Gap of a frustration-free condensate with 4 modes

N bosons with annihilators a, b, c, d have the Hamiltonian H/N, where H = 2B₁†B₁ + B₂†B₂ + 2B₃†B₃ + 2B₄†B₄ + B₅†B₅ + B₆†B₆ and
B₁ = a² − 2ab
B₂ = ac − 2b²
B₃ = b² − cd
B₄ = b² − d²
B₅ = bd − c²
B₆ = bd − d²
Bound the least nonzero level Δ as N → ∞.

All bounds are rounded outwards (lower ones down, upper ones up). The percentage width comes from the printed bounds.

H is a sum of positive terms hᵢⱼ, one for each pair of particles. On monomials in the creation operators it acts by differentiation, and is an integer matrix. Two particles: H = [[4,−4], [−8,8]] on a²,ab; H = [[1,−4,0,0,0,0], [−2,16,0,0,−2,−4], [0,0,2,−2,0,−2], [0,0,−1,2,0,0], [0,−4,0,0,2,0], [0,−4,−1,0,0,6]] on ac,b²,bd,c²,cd,d²; and H = 0 on any other pair. So a pair term has norm at most 18.272.

Upper bounds. A condensate φ on which every B vanishes has zero energy. Move one boson to an eigenvector of the weighted sum of ∇B∇Bᵀ/|φ|². That state is an eigenstate of H/N up to an error of order 1/√N, so each nonzero eigenvalue x is at least Δ. For example, by amplitudes a:b:c:d,
2:1:1:1 has [[9,−20,2,0], [−20,66,−14,−12], [2,−14,10,0], [0,−12,0,12]]/7, x(49x³ − 679x² + 1620x − 1032) = 0, so Δ ≤ 1.122.

Lower bounds. H² sums products of pair terms that coincide (≥ 0), share one particle (T) or are disjoint (R ≥ 0). If T + tR ≥ κH for n particles and some fixed t, averaging over the n-subsets of N particles gives T + tR(n − 3)/(N − 3) ≥ κH(N − 2)/(n − 2). For large N the left side is at most H², so Δ ≥ κ/(n − 2).

Lower bounds on Δ as n grows. Knabe's version uses only the n-particle gap ε and the pair term's norm, and the other columns are κ/(n − 2):
n | largest matrix | gap ε of H ≥ | Knabe (ε − 18.272)/(n − 2) | t = 0 | t = 1 | t = 100 | seconds
3 | 20 | 0.3261 | none | fails (≈ −13) | fails (≈ −13) | fails (≈ −13) | 0.02
4 | 35 | 1.308 | none | fails (≈ −7.9) | fails (≈ −6.2) | fails (≈ −1.2) | 0.02
5 | 56 | 2.458 | none | fails (≈ −5.6) | fails (≈ −3.7) | 0.830 | 0.03
7 | 120 | 5.316 | none | fails (≈ −3.4) | fails (≈ −1.6) | 1.01 | 0.05
10 | 286 | 9.248 | none | fails (≈ −2.0) | fails (≈ −0.43) | 1.069 | 0.3

So 1.069 ≤ Δ ≤ 1.122, a width of 4.7% of the upper bound. A worst state (uncertified) at n = 10, t = 100 has mean composition 54:13:20:13%, against 57.1:14.3:14.3:14.3% for the best condensate above.